Bound states of a network with eleven attractive vertices and four leads

The wires are AC, BL, CD, CF, CG, DE, DM, FG, FI, HK, IK, IL, JM of length 1; AB, FH, IJ of length 2. Half-infinite leads start at B, C, H and J. A continuous ψ has the energy ∫ψ′² + Σαψ(vertex)², with α = −2 at A, B, D, E, F, G, H, J, K, L and M; α = 0 at C and I. Count the levels λ = −κ² below the continuum, and bound them.

Bounds on λ and κ are rounded outwards (lower ones down, upper ones up), and for the supersolution κ coth κℓ is rounded down and κ/sinh κℓ up. Percentages and factors come from the printed bounds, and are rounded up.

For given vertex values, named after the vertices, the least energy is approached with ψ linear on the wires and nearly constant on the leads:

−A²/2 − B²/2 + 4C² + D² − E² + 3F²/2 − H²/2 + 7I²/2 − J²/2 − AB − 2AC − 2BL − 2CD − 2CF − 2CG − 2DE − 2DM − 2FG − FH − 2FI − 2HK − IJ − 2IK − 2IL − 2JM
= −(E + D)² − (1/2)(A + B + 2C)² + 2(D − C/2 − M/2)² − (1/2)(H + F + 2K)² − (1/2)(J + I + 2M)² + 2(K + F/2 − I/2)² + (3/2)(M − C/3 + 2I/3)² + (3/2)(F − 2C/3 − 2G/3 − I/3)² + (14/3)(C + 3B/14 − 5G/14)² − (3/14)(B − 5G/3 + 14L/3)² − (2/3)(G + I/2 + 5L/2)² + (17/6)(I − L/17)² + (150/17)L².

With six negative squares, there are exactly six negative levels.

Cutting every wire at its midpoint lowers all levels, and forcing ψ = 0 at a vertex's neighbours raises the lowest. Either way, each attractive vertex is left at the centre of a star, whose κ solves one equation.

vertex | cut star | pinned star
A | κ[tanh(κ/2) + tanh(κ)] = 2, κ ≤ 1.362 | κ[coth(κ) + coth(2κ)] = 2, κ ≥ 0.742
B, H, J | κ[1 + tanh(κ/2) + tanh(κ)] = 2, κ ≤ 0.926 | κ[1 + coth(κ) + coth(2κ)] = 2, κ ≥ 0.368
D | κ[3 tanh(κ/2)] = 2, κ ≤ 1.223 | unbound: Σ1/ℓ = 3 ≥ 2
E | κ[tanh(κ/2)] = 2, κ ≤ 2.4 | κ[coth(κ)] = 2, κ ≥ 1.91
F | κ[3 tanh(κ/2) + tanh(κ)] = 2, κ ≤ 0.961 | unbound: Σ1/ℓ = 7/2 ≥ 2
G, K, L, M | κ[2 tanh(κ/2)] = 2, κ ≤ 1.544 | unbound: Σ1/ℓ = 2 ≥ 2

So −5.76 ≤ λ₁ ≤ −3.64.

For given vertex values, the least energy plus κ²∫ψ² is a quadratic form. Its matrix Q has the diagonal α + κ×(leads) + Σκ coth κℓ and the off-diagonals −κ/sinh κℓ. At κ = 2.01, (κ coth κℓ, κ/sinh κℓ) is (2.083, 0.549) for ℓ = 1; (2.011, 0.073) for ℓ = 2. Rounded down and applied to (1, 1, 1, 3, 20, 1, 1, 1, 1, 1, 1, 1, 2), Q gives

A: 2.094×1 − 0.073×1 − 0.549×1 = 1.472
B: 4.104×1 − 0.073×1 − 0.549×1 = 3.482
C: 10.342×1 − 0.549×(1 + 3 + 1 + 1) = 7.048
D: 4.249×3 − 0.549×(1 + 20 + 2) = 0.12
E: 0.083×20 − 0.549×3 = 0.013
F: 6.260×1 − 0.549×(1 + 1 + 1) − 0.073×1 = 4.54
G: 2.166×1 − 0.549×(1 + 1) = 1.068
H: 4.104×1 − 0.073×1 − 0.549×1 = 3.482
I: 8.260×1 − 0.549×(1 + 1 + 1) − 0.073×1 = 6.54
J: 4.104×1 − 0.073×1 − 0.549×2 = 2.933
K: 2.166×1 − 0.549×(1 + 1) = 1.068
L: 2.166×1 − 0.549×(1 + 1) = 1.068
M: 2.166×2 − 0.549×(3 + 1) = 2.136

Such a positive vector with no negative row (a supersolution) makes Q positive semidefinite, so λ₁ ≥ −4.0401. In general Q has one negative pivot for each level below −κ². Take the pivots from A to M.

At κ = 2.001 they are 2.08, 4.08, 10.2, 4.20, 0.0031, 6.19, 2.06, 4.08, 8.18, 4.08, 2.04, 2.04, 0.325, and at 2 the negative one is M's −0.49, so −4.0041 ≤ λ₁ ≤ −4.0000.
At κ = 1.117 they are 0.528, 1.53, 5.29, 2.03, −0.946, 3.17, 0.353, 1.61, 4.91, 1.63, 0.196, 0.039, 0.0030, and at 1.116 the negative ones are E's −0.95 and M's −0.028, so −1.2477 ≤ λ₂ ≤ −1.2454.
At κ = 1.055 they are 0.433, 1.33, 4.63, 1.89, −1.02, 2.97, 0.200, 1.43, 4.47, 1.47, −0.0017, 31.3, 0.0016, and at 1.054 the negative ones are E's −1.0, K's −0.0058 and M's −0.0015, so −1.1131 ≤ λ₃ ≤ −1.1109.
At κ = 0.995 they are 0.343, 1.11, 3.69, 1.73, −1.11, 2.75, −0.00086, 14.6, 16.5, 1.33, 0.428, 0.0050, −0.255, and at 0.994 the negative ones are E's −1.1, G's −0.0053, L's −0.011 and M's −0.15, so −0.9901 ≤ λ₄ ≤ −0.9880.
At κ = 0.941 they are 0.265, 0.881, 2.18, 1.49, −1.22, 2.43, −0.485, 1.22, 4.93, 1.19, −0.204, −0.018, 0.045, and at 0.94 the negative ones are E's −1.2, G's −0.51, K's −0.21, L's −0.025 and M's −0.066, so −0.8855 ≤ λ₅ ≤ −0.8836.
At κ = 0.732 they are −0.013, 10.8, 9.82, 1.43, −1.41, 2.24, −0.193, 0.795, 4.78, 0.693, −0.814, −0.0060, 0.193, and at 0.731 the negative ones are A's −0.014, E's −1.4, G's −0.20, K's −0.82, L's −0.017 and M's −0.70, so −0.5359 ≤ λ₆ ≤ −0.5343.

Against those upper bounds, κ² of the deepest cut stars overstates the binding energies by at most 44%, 92%, a factor of 2.2, a factor of 2.5, a factor of 2.7 and a factor of 3.5, and the supersolution, with κ set just above the numerical ground state's, overstates the first by at most 1.1%.

With R the inverse of the zero-energy form's matrix, changing one α by −1/Rᵥᵥ makes that form singular, and a level passes through zero.

vertex | α | Rᵥᵥ | the count becomes
A | −2 | −61/50 | 5 for α ≥ −72/61 ≈ −1.18
B | −2 | 53/150 | 7 for α < −256/53 ≈ −4.83
C | 0 | 17/150 | 7 for α < −150/17 ≈ −8.82
D | −2 | 113/150 | 7 for α < −376/113 ≈ −3.33
E | −2 | −37/150 | 5 for α ≥ 76/37 ≈ 2.05
F | −2 | 17/150 | 7 for α < −184/17 ≈ −10.8
G | −2 | −103/150 | 5 for α ≥ −56/103 ≈ −0.544
H | −2 | 53/150 | 7 for α < −256/53 ≈ −4.83
I | 0 | 53/150 | 7 for α < −150/53 ≈ −2.83
J | −2 | 113/150 | 7 for α < −376/113 ≈ −3.33
K | −2 | 31/50 | 7 for α < −112/31 ≈ −3.61
L | −2 | 17/150 | 7 for α < −184/17 ≈ −10.8
M | −2 | 5/6 | 7 for α < −16/5